Sturmian bounds for LiH₂⁴⁺ as a bent triatomic

Nuclei 1–3, of charges 3, 1, 1, are fixed in the xy plane with R₁₂ = 2.5, R₂₃ = 2.5 and an angle of 75° at 2, which the x axis bisects. An electron in ℝ³, at distances r₁, r₂, r₃ from them, has H = −½Δ − 3/r₁ − 1/r₂ − 1/r₃ in atomic units. We enclose its ground energy E.

Bounds are rounded outwards (lower ones down, upper ones up), and the ratios Mv/v up for E's lower bound and down for its upper one. Gaps and percentages of −E come from the printed bounds.

The point group is Cs, and no two sites are equivalent. The table gives the distances Rᵢⱼ, the potential of the other charges Zⱼ, and ⟨H⟩ (rounded up) in each nucleus's own 1s orbital. Distances, overlaps and matrices are shown rounded, but used unrounded.
site | to 1 | to 2 | to 3 | Σ Zⱼ/Rᵢⱼ | 1s energy
1 | 0 | 2.5 | 3.04 | 0.729 | −5.22
2 | 2.5 | 0 | 2.5 | 1.60 | −2.06
3 | 3.04 | 2.5 | 0 | 1.39 | −1.86
Site 1 gives E ≤ −5.22, and merging all 5 units of charge gives E ≥ −12.5.

In the inner product of −½Δ + k²/2, k/rᵢ = Σₙ Pᵢₙ/n, where Pᵢₙ projects on the n² Sturmians of shell n about site i (hydrogen orbitals, all with exponent k). So H ≥ −k²/2 exactly when K = Σ ZᵢPᵢₙ/n is at most k (Birman–Schwinger). Past shell N, replacing 1/n by 1/(N+1) raises K and gives a lower bound on E, while replacing it by 0 gives an upper bound. As Σₙ Pᵢₙ = 1, either leaves a finite matrix.

For N = 1, K ≤ 2.5 + ½Σ ZᵢPᵢ₁, and that sum's nonzero eigenvalues are those of Mᵢⱼ = S(Rᵢⱼ)Zⱼ, with the overlap S(R) = (1+kR)e^(−kR). For a positive v, the top one lies between the least and greatest (Mv)ᵢ/vᵢ (Collatz–Wielandt). At k = 4.1, S(2.5) = 0.00040 and the rest are under 0.0005. With v = 1 the greatest ratio is 3.001. So K ≤ 2.5 + 3.001/2 ≤ 4.1, and E ≥ −8.405.
For the upper bound, K ≥ Σ ZᵢPᵢ₁. At k = 2.95, S(2.5) = 0.0052 and S(3.04) = 0.0013. With v = 1 on {1} alone the least ratio is 3.000. So K reaches 3.000 ≥ 2.95, and E ≤ −4.35125.

More shells, with k tuned, give these bounds in interval arithmetic. Only functions invariant under Cs are needed, as the ground state is positive.
N | functions | tail 5/(N+1) | lower | upper | gap/(−E) | time
1 | 3 | 5/2 | −8.01 | −4.50 | 68% | 20 ms
2 | 12 | 5/3 | −6.73 | −4.50 | 43% | 20 ms
3 | 30 | 5/4 | −6.13 | −4.52 | 31% | 20 ms
4 | 60 | 1 | −5.79 | −4.59 | 23% | 30 ms
6 | 168 | 5/7 | −5.48 | −4.88 | 12% | 70 ms
8 | 360 | 5/9 | −5.36 | −5.04 | 6.2% | 0.2 s
12 | 1092 | 5/13 | −5.28 | −5.15 | 2.5% | 1.8 s
14 | 1680 | 1/3 | −5.265 | −5.178 | 1.7% | 4.8 s
From N = 8 to 14 the gap falls like N^−2.3. At N = 14 the printed upper bound still doesn't beat site 1's single orbital, −5.22. An uncertified Ritz calculation in 174 Gaussians gives −5.230.

A cut only misprices the weight beyond it. Here, uncertified, are the N = 14 trial state's weights ⟨Pᵢₙ⟩ in percent, the Gaussians' ⟨1/rᵢ⟩ = −∂E/∂Zᵢ, and the same derivative of the N = 2 lower bound.
site | n=1 | 2 | 3 | 4 | 5 | 6 | 7 | 8 | 9 | n>9 | ⟨1/rᵢ⟩ | at N=2
1 | 99.1 | 0.9 | <0.1 | <0.1 | <0.1 | <0.1 | <0.1 | <0.1 | <0.1 | <0.1 | 3.00 | 3.67
2 | <0.1 | 0.1 | 1.1 | 6.5 | 16.5 | 17.7 | 10.4 | 8.6 | 5.9 | 33.2 | 0.402 | 1.22
3 | <0.1 | <0.1 | 0.2 | 1.3 | 6.2 | 14.3 | 15.4 | 9.8 | 8.3 | 44.5 | 0.330 | 1.22
So ⟨−½Δ⟩ ≈ −5.230 + 3×3.00 + 0.402 + 0.330 ≈ 4.5. Cutting only some sites from 8 shells to 2 drops the lower bound from −5.358 to −6.028 for {3} (13% of −E), −5.979 for {2} (12%) and −5.358 for {1} (the same to these digits).

Changing the charge of {2}, at N = 8:
charge | E
0.25 | [−5.02, −4.80]
0.5 | [−5.13, −4.88]
0.75 | [−5.25, −4.96]
1 | [−5.36, −5.04]
1.25 | [−5.48, −5.12]
1.5 | [−5.59, −5.21]
E is concave in it, with slope −⟨1/r₂⟩. So the chords from 1 to 0.25 and 1.5 prove 0.026 ≤ ⟨1/r₂⟩ ≤ 1.10.